Testing the pair occupations of four fermion modes

Let pᵢ = ⟨nᵢ⟩ and pᵢⱼ = ⟨nᵢnⱼ⟩, in percent. Does any state, with any mixture of particle numbers, have these values?
  (a) p₁ = 48, p₂ = 38, p₃ = 66, p₄ = 68, p₁₂ = 30, p₁₃ = 28, p₁₄ = 30, p₂₃ = 18, p₂₄ = 38, p₃₄ = 34
  (b) p₁ = 44, p₂ = 86, p₃ = 46, p₄ = 56, p₁₂ = 44, p₁₃ = 26, p₁₄ = 32, p₂₃ = 46, p₂₄ = 42, p₃₄ = 14
  (c) p₁ = 55, p₂ = 65, p₃ = 30, p₄ = 60, p₁₂ = 45, p₁₃ = 15, p₁₄ = 40, p₂₃ = 15, p₂₄ = 60, p₃₄ = 15
  (d) p₁ = 52, p₂ = 42, p₃ = 78, p₄ = 62, p₁₂ = 26, p₁₃ = 52, p₁₄ = 24, p₂₃ = 42, p₂₄ = 32, p₃₄ = 40

(a) A two-body density matrix must obey the N-representability conditions D, G and Q. Their diagonal parts say that a pair's four outcomes have nonnegative probabilities, pᵢⱼ, pᵢ − pᵢⱼ, pⱼ − pᵢⱼ and 100 − pᵢ − pⱼ + pᵢⱼ:
modes | both | first only | second only | neither
1 2 | 30 | 18 | 8 | 44
1 3 | 28 | 20 | 38 | 14
1 4 | 30 | 18 | 38 | 14
2 3 | 18 | 20 | 48 | 14
2 4 | 38 | 0 | 30 | 32
3 4 | 34 | 32 | 34 | 0
For three modes, the unknown ⟨nᵢnⱼnₖ⟩ cancels between opposite outcomes. All three agree with probability 100 − pᵢ − pⱼ − pₖ + pᵢⱼ + pᵢₖ + pⱼₖ (the T1 condition), and i alone differs with pᵢ − pᵢⱼ − pᵢₖ + pⱼₖ (T2):
modes | agree | each alone differs
1 2 3 | 24 | 8, 18, 50
1 2 4 | 44 | 26, 0, 30
1 3 4 | 10 | 24, 34, 32
2 3 4 | 18 | 16, 52, 14

All pass, and a mixture of occupations has these values: 14% 0001, 14% 0010, 16% 0011, 8% 0111, 18% 1010, 20% 1101, 10% 1111.

(b) For pairs:
modes | both | first only | second only | neither
1 2 | 44 | 0 | 42 | 14
1 3 | 26 | 18 | 20 | 36
1 4 | 32 | 12 | 24 | 32
2 3 | 46 | 40 | 0 | 14
2 4 | 42 | 44 | 14 | 0
3 4 | 14 | 32 | 42 | 12
For triples:
modes | agree | each alone differs
1 2 3 | 40 | 20, 22, 18
1 2 4 | 32 | 10, 32, 26
1 3 4 | 26 | 0, 38, 36
2 3 4 | 14 | 12, 28, 46

All pass, and a mixture of occupations has these values: 14% 0001, 12% 0100, 10% 0101, 20% 0110, 18% 1101, 12% 1110, 14% 1111.

(c) For pairs:
modes | both | first only | second only | neither
1 2 | 45 | 10 | 20 | 25
1 3 | 15 | 40 | 15 | 30
1 4 | 40 | 15 | 20 | 25
2 3 | 15 | 50 | 15 | 20
2 4 | 60 | 5 | 0 | 35
3 4 | 15 | 15 | 45 | 25
For triples:
modes | agree | each alone differs
1 2 3 | 25 | 10, 20, 45
1 2 4 | 65 | 30, 0, 5
1 3 4 | 25 | 15, 40, 20
2 3 4 | 35 | 5, 60, 0

All pass, and a mixture of occupations has these values: 10% 0000, 15% 0010, 20% 0101, 10% 1000, 5% 1100, 25% 1101, 15% 1111.

(d) For pairs:
modes | both | first only | second only | neither
1 2 | 26 | 26 | 16 | 32
1 3 | 52 | 0 | 26 | 22
1 4 | 24 | 28 | 38 | 10
2 3 | 42 | 0 | 36 | 22
2 4 | 32 | 10 | 30 | 28
3 4 | 40 | 38 | 22 | 0
For triples:
modes | agree | each alone differs
1 2 3 | 48 | 16, 26, 10
1 2 4 | 26 | 34, 8, 32
1 3 4 | 24 | 16, 10, 50
2 3 4 | 32 | 8, 28, 32

All pass, and a mixture of occupations has these values: 22% 0001, 10% 0010, 16% 0111, 18% 1010, 8% 1011, 10% 1110, 16% 1111.